Is NCNCN⁻ linear or bent?

Let ρ be the departure of the C–N–C angle of NCNCN⁻ from 180°, in radians, and model the bend as motion in a whole plane with radius ρ. In cm⁻¹,

H = −1.2∇² + V, V = −7324ρ² + 3279ρ⁴.

V was fitted to MP2/def2-TZVPPD energies along a relaxed scan, cut at ρ = 1.3 to suit the fit (rms error 40 cm⁻¹), and K = 1.2 comes from the mass-weighted length of that path's inner part; the rounded numbers define H. Its levels E(n, ℓ) have n radial nodes and angular momentum ℓ. Bound γ = 1 − 4[E(0,1) − E(0,0)]/[E(1,0) − E(0,0)], which is −1 for a harmonic linear molecule and +1 for a rigidly bent one. All claims are about this model, not about experiment.

Bounds, including derived ones, are rounded outwards (lower ones down, upper ones up). Slacks come from the printed numbers.

V is lowest, −4089.7, at an angle of 119.5°. Put t = ρ². The uncertainty relation in sector ℓ is ⟨−∇²⟩⟨t⟩ ≥ (ℓ + 1)², so a line under V(t) gives a bound. V exceeds its tangent at t = b by 3279(t − b)². For ℓ = 0, b = 1.11695 gives −4090.81 + 2√(1.2·0.9581), so E(0,0) ≥ −4089. For ℓ = 1, b = 1.1174 gives −4094.10 + 4√(1.2·3.9092), so E(0,1) ≥ −4086. For ℓ = 2, b = 1.1181 gives −4099.23 + 6√(1.2·8.4998), so E(0,2) ≥ −4081.

From above, the radial function ρ^p exp(−kt) has ⟨tʲ⟩ = (p + 1)…(p + j)/(2k)ʲ and kinetic energy 2Kk(1 + ℓ²/p), or 2Kk at ℓ = 0. For ℓ = 0, p = 59 and k = 27.1 give kinetic energy 65.040 and ⟨V⟩ = −8107.749 + 4085.300, so E(0,0) ≤ −3957.40. For ℓ = 1, p = 60 and k = 27.5 give kinetic energy 67.100 and ⟨V⟩ = −8122.982 + 4099.563, so E(0,1) ≤ −3956.31. For ℓ = 2, p = 60 and k = 27.5 give kinetic energy 70.400 and ⟨V⟩ = −8122.982 + 4099.563, so E(0,2) ≤ −3953.01.

Barta's bound, the least local energy Hψ/ψ of a nodeless radial function, can follow the shape of V. The function exp(−37.11t)(1 + 1.94t)^60 has local energy

(−380.592 − 36810t + 30332.5t² − 39720.7t³ + 12340.8t⁴)/(1 + 1.94t)²,

which dips to −3967.9 at t = 0.48 and −3968.1 at t = 1.1. The table gives its minimum, checked by Sturm's theorem, and each bound's slack, which is its distance to the opposite bound in the last row of the final table, relative to the zero-point energy 131.7.

ℓ | Barta's function | bound | slack | slack of the tangent | slack from above
0 | exp(−37.11t)(1 + 1.94t)^60 | −3969 | 8.4% | 99% | 0.44%
1 | ρ exp(−37.2t)(1 + 1.88t)^60 | −3968 | 8.5% | 98% | 0.43%
2 | ρ² exp(−37.32t)(1 + 1.83t)^60 | −3965 | 8.7% | 97% | 0.42%

E(1,0) has a node, so Barta's bound does not reach it. Write V = −7377.75 + 2513ρ² + 3279(ρ² − 1.5)², and replace the square of R = ρ² − 1.5 by RPR ≤ R², where P projects on N states of the oscillator in front, as Bazley and Fox do. That lowers every level and leaves a finite matrix. With Ritz values from above, in N + 1 states:

N | E(0,0) | E(0,1) | E(0,2) | E(1,0) | γ | time
6 | [−5953, −2329] | [−5844, −2486] | [−5735, −2626] | [−5731, −1497] | no bound | 20 ms
12 | [−4653, −3714] | [−4547, −3770] | [−4441, −3814] | [−4413, −3137] | no bound | 20 ms
18 | [−3959.7, −3957.8] | [−3957.71, −3956.73] | [−3953.87, −3953.48] | [−3706, −3695] | [0.952, 0.999] | 30 ms
24 | [−3957.9734, −3957.9729] | [−3956.8715, −3956.8713] | [−3953.5673, −3953.5672] | [−3696.1226, −3696.1173] | [0.983164, 0.983176] | 40 ms
30 | [−3957.9731, −3957.9730] | [−3956.8714, −3956.8713] | [−3953.5673, −3953.5672] | [−3696.1181, −3696.1180] | [0.983169, 0.983173] | 50 ms

So in this model NCNCN⁻ is close to the bent limit. Its ground level lies below the barrier to linearity, by about 3960 cm⁻¹. E(1,0) − E(0,2), which is zero for an oscillator, lies in [257.44, 257.45].

Gaps and ratios use the printed bounds unless stated. Intermediate decimals and uncertified values are each rounded from full precision. The verdict uses the row N = 30.